Stark shift of ketene at 8 kV/cm

Treat ketene (SMILES C=C=O) as a rigid rotor with principal axes a, b and c, ignoring nuclear spin. Its calculated dipole (B3LYP/def2-SVPD) is 1.58 D along the a axis. With no angular momentum about the field, a state is a function of the field's direction n = (x, y, z) in the frame (a, b, c). In GHz, with its rounded rotational constants, a coupling of 0.5034 per D·kV/cm and L = −i n×∇ on the unit sphere,

H = 279 L_x² + 10.22 L_y² + 9.857 L_z² − 6.36x.

Bound its lowest eigenvalue E, and how well 8 kV/cm orients the dipole. All claims are about this model, not about experiment.

Bounds, including derived ones and any figure marked "at least", are rounded outwards (lower ones down, upper ones up). Gaps and percentages come from the printed bounds.

The field term alone gives E ≥ −6.36. To use the kinetic energy, take Barta's bound E ≥ min Hψ/ψ with ψ = exp(k·n). The linear part of this local energy is (20.077k_x − 6.36)x, when k_y = k_z = 0, and the rest is −279(n×k)_x² − 10.22(n×k)_y² − 9.857(n×k)_z². Cancelling the linear part, with k ≈ (0.317, 0, 0), proves E ≥ −1.026. The better choice k = (0.3, 0, 0) has

Hψ/ψ ≈ −0.3369x − 0.8871y² − 0.9198z².

Add 0.92(x² + y² + z² − 1), which is zero, and complete the squares:

0.92(x − 0.1831)² + 0.03287y² + 0.0002z² − 0.9508.

Done in exact fractions, this gives E ≥ −0.951.

From above, k = (0.31, 0, 0) has |⟨n⟩| = coth 2|k| − 1/(2|k|) = 0.201557, with |k| = 0.310000, and energy (0.201557/0.310000)(10.0385·0.31² − 6.36·0.31). Hence E ≤ −0.6546.

For a convergent ladder, keep the spherical harmonics up to J, and within the rest replace the field term by its minimum, −6.36. That lowers H and leaves only shell J + 1 coupled; higher shells lie above 9.857(J + 2)(J + 3) − 6.36. At J = 0 the coupled levels solve E = −6.36²/[3(13.717 − E)], the rest of shell 1 lies at 282.497 and 282.860, and the bound is the least of all these.

J | lower | Ritz (upper) | gap/|E| | time
0 | −0.93 | 0 | 142% | 5 ms
1 | −0.6566 | −0.6504 | 0.95% | 5 ms
2 | −0.6559407 | −0.6559324 | 0.0013% | 5 ms
3 | −0.65594023 | −0.65594021 | 3.0×10⁻⁶% | 6 ms

So the exponentials miss E by 45% from below and 0.20% from above, and the ladder passes them at J = 0 and J = 2. Second-order perturbation theory, −(6.36²/20.077)/3 = −0.6716, is too low by at least 0.015. Harmonic libration about the field, with quanta 11.20 and 11.40, gives half their sum less 6.36, or 4.94, too high by at least 5.5.

E is concave in the field, and its slope against the relative field is −6.36⟨cos⟩, for the angle between dipole and field. At 7.92 and 8.08 kV/cm it is at least −0.64318 and −0.66883, against at most −0.65594 midway. So (−0.64318 + 0.65594)/0.01 ≤ 6.36⟨cos⟩ ≤ (−0.65594 + 0.66883)/0.01, and for ketene ⟨cos⟩ lies in [0.2006, 0.2027]. The next eigenvalue of this H, 20.077 above E without a field, lies in [20.46391, 20.46392] by the last row's matrices, which is 21.1198 to 21.1199 above it.

Gaps and ratios use the printed bounds unless stated. Intermediate decimals and uncertified values are each rounded from full precision. The comparisons with E use the table's best bounds, which are tighter than the worked exponentials'.